Ising model on the two-layer bcc(110) film, with J₁, J₁′, J₂, J₂′ and J₃

The infinite two-layer bcc(110) film consists of the integer points (x, y, z) with z = 0 or 1 and x + y + z even, with metric R² = x² + 2y² + 2z². Each site has a spin σ = ±1, and H = Σ J σᵢσⱼ, counting each pair once, with couplings labelled by symmetry class.

class | R² | example | pairs per site
1 | 3 | (0,0,0) to (1,1,0), Δz = 0 | 2
1′ | 3 | (0,0,0) to (1,0,1), Δz = ±1 | 1
2 | 4 | (0,0,0) to (0,1,1), Δz = ±1 | 1
2′ | 4 | (0,0,0) to (2,0,0), Δz = 0 | 1
3 | 8 | (0,0,0) to (2,1,1), Δz = ±1 | 2

Bound the ground-state energy per site, E₀, for (J₁, J₁′, J₂, J₂′, J₃) = (12, −5, 7, 9, −12), (6, −4, −5, 5, 4), (3, 2, 1, 1, −1) and (4, 1, 2, 3, 2).

With spatial averages C = ⟨σᵢσⱼ⟩, the energy per site is E = 2J₁C₁ + J₁′C₁′ + J₂C₂ + J₂′C₂′ + 2J₃C₃. An inequality that holds in every state of a small cluster can be averaged over all the cluster's symmetry images. That makes it a linear constraint on these moments in any configuration, periodic or not. Below, a, b, c, … are the values on a cluster's sites, in order, and brackets give the classes of their pairs. Each step adds a constraint that the last optimum violates, and minimizes E again. The steps were picked from a wider search, with the final certificate known.

For (12, −5, 7, 9, −12), E = 24C₁ − 5C₁′ + 7C₂ + 9C₂′ − 24C₃. Term by term, E ≥ −69 at the moments (C₁, C₁′, C₂, C₂′, C₃) = (−1, 1, −1, −1, 1).
On the triangle a (0,0,0), b (2,0,0), c (1,1,0) [ac, bc in class 1; ab in 2′], ⟨(a+b+c)²⟩ = 3 + 4C₁ + 2C₂′ ≥ 1, as the sum is odd, so L₁ = 1 + 2C₁ + C₂′ ≥ 0. It was −2 at the last optimum; now linear programming gives E ≥ −51 at (−1, 1, −1, 1, 1).
On the right triangle a (0,0,0), b (2,0,0), c (0,1,1) [ac in 2; ab in 2′; bc in 3], (a−b+c)² ≥ 1 gives L₂ = 1 + C₂ − C₂′ − C₃ ≥ 0. It was −2; now E ≥ −45 at (0, 1, −1, −1, 1).
On (0,0,0), (2,0,0), (1,0,1) [ac, bc in 1′; ab in 2′], (a+b−c)² ≥ 1 gives L₃ = 1 − 2C₁′ + C₂′ ≥ 0. It was −2; now E ≥ −40 at (0, 0, −1, −1, 1).
The certificate is E + 40 = 12L₁ + (11/2)L₂ + (5/2)L₃ + (3/2)(1 + C₂) + (37/2)(1 − C₃), in which no term is negative. From above, a search of periodic cells suggests σ = −1 only where x + 2y ≡ 0, 1 mod 4 (8-site cell). Per cell 8 of 16, 4 of 8, 8 of 8, 8 of 8 and 0 of 16 pairs are antiparallel, which matches the optimum, so E₀ = −40.
Relative to the ordering energy (a uniformly random configuration’s energy minus this one’s), 40, the gap went 73%, 28%, 13%, 0, and dropping one constraint reopens it to 60% (L₁), 28% (L₂) or 13% (L₃). For general couplings the multipliers are J₁ on L₁, (2J₁ − J₁′ − 2J₂′)/2 on L₂, −J₁′/2 on L₃, (J₁′ + 2J₂ + 2J₂′ − 2J₁)/2 on (1 + C₂) and (J₁′ + 2J₂′ − 2J₁ − 4J₃)/2 on (1 − C₃). Varying J₁′ alone, the proof holds for −8 ≤ J₁′ ≤ 0.

For (6, −4, −5, 5, 4), E = 12C₁ − 4C₁′ − 5C₂ + 5C₂′ + 8C₃. With L₁ to L₃, E ≥ −24 at (−1, 1, 1, 1, −1).
On (0,0,0), (1,1,0), (1,0,1) [ab in 1; ac in 1′; bc in 2], (a+b−c)² ≥ 1 gives L₄ = 1 + C₁ − C₁′ − C₂ ≥ 0. It was −2; now E ≥ −18 at (0, 0, 1, −1, −1).
The certificate is E + 18 = 4L₁ + 4L₄ + (1 − C₂) + (1 + C₂′) + 8(1 + C₃). Take σ = −1 only where x ≡ 0, 1 mod 4 (8-site cell). Per cell 8 of 16, 4 of 8, 0 of 8, 8 of 8 and 16 of 16 pairs are antiparallel, which matches the optimum, so E₀ = −18.
Relative to the ordering energy, 18, the gap went 33%, 0, and dropping one constraint reopens it to 44% (L₁) or 33% (L₄). As C₁ = (1/2)L₁ − (1/2)(1 + C₂′), any configuration within ε of E₀ has −(1/2)ε ≤ C₁ ≤ (1/8)ε.

For (3, 2, 1, 1, −1), E = 6C₁ + 2C₁′ + C₂ + C₂′ − 2C₃. With L₁ to L₄, E ≥ −8 at (−1, −1, 1, 1, 1).
The certificate is E + 8 = 2L₁ + L₂ + 2(1 + C₁) + 2(1 + C₁′) + (1 − C₃). Take σ = −1 only where x ≡ 0 mod 2 (4-site cell). Per cell 8 of 8, 4 of 4, 0 of 4, 0 of 4 and 0 of 8 pairs are antiparallel, which matches the optimum, so E₀ = −8.
Relative to the ordering energy, 8, dropping one constraint reopens the gap to 50% (L₁) or 25% (L₂). The simpler choice of σ = −1 only where z ≡ 1 mod 2 (2-site cell) has moments (1, −1, −1, 1, −1), so the certificate's nonzero terms are L₁ = 4, 1 + C₁ = 2 and 1 − C₃ = 2, and it lies 2·4 + 2·2 + 2 = 14 above the lower bound.

For (4, 1, 2, 3, 2), E = 8C₁ + C₁′ + 2C₂ + 3C₂′ + 4C₃. With L₁ to L₄, E ≥ −12 at (−1, −1, −1, 1, −1).
On (0,0,0), (1,1,0), (−1,0,1) [ab in 1; ac in 1′; bc in 3], (a+b+c)² ≥ 1 gives L₅ = 1 + C₁ + C₁′ + C₃ ≥ 0. It was −2; now E ≥ −10 at (−1, 1, −1, 1, −1).
The certificate is E + 10 = 3L₁ + L₅ + (1 + C₁) + 2(1 + C₂) + 3(1 + C₃). Take σ = −1 only where y ≡ 0 mod 2 (4-site cell). Per cell 8 of 8, 0 of 4, 4 of 4, 0 of 4 and 8 of 8 pairs are antiparallel, which matches the optimum, so E₀ = −10.
Relative to the ordering energy, 10, the gap went 20%, 0, and dropping one constraint reopens it to 30% (L₁) or 20% (L₅). For general couplings the multipliers are J₂′ on L₁, J₁′ on L₅, 2J₁ − J₁′ − 2J₂′ on (1 + C₁), J₂ on (1 + C₂) and 2J₃ − J₁′ on (1 + C₃). Varying J₁′ alone, the proof holds for 0 ≤ J₁′ ≤ 2.

The searches whose results were kept took 0.7 s.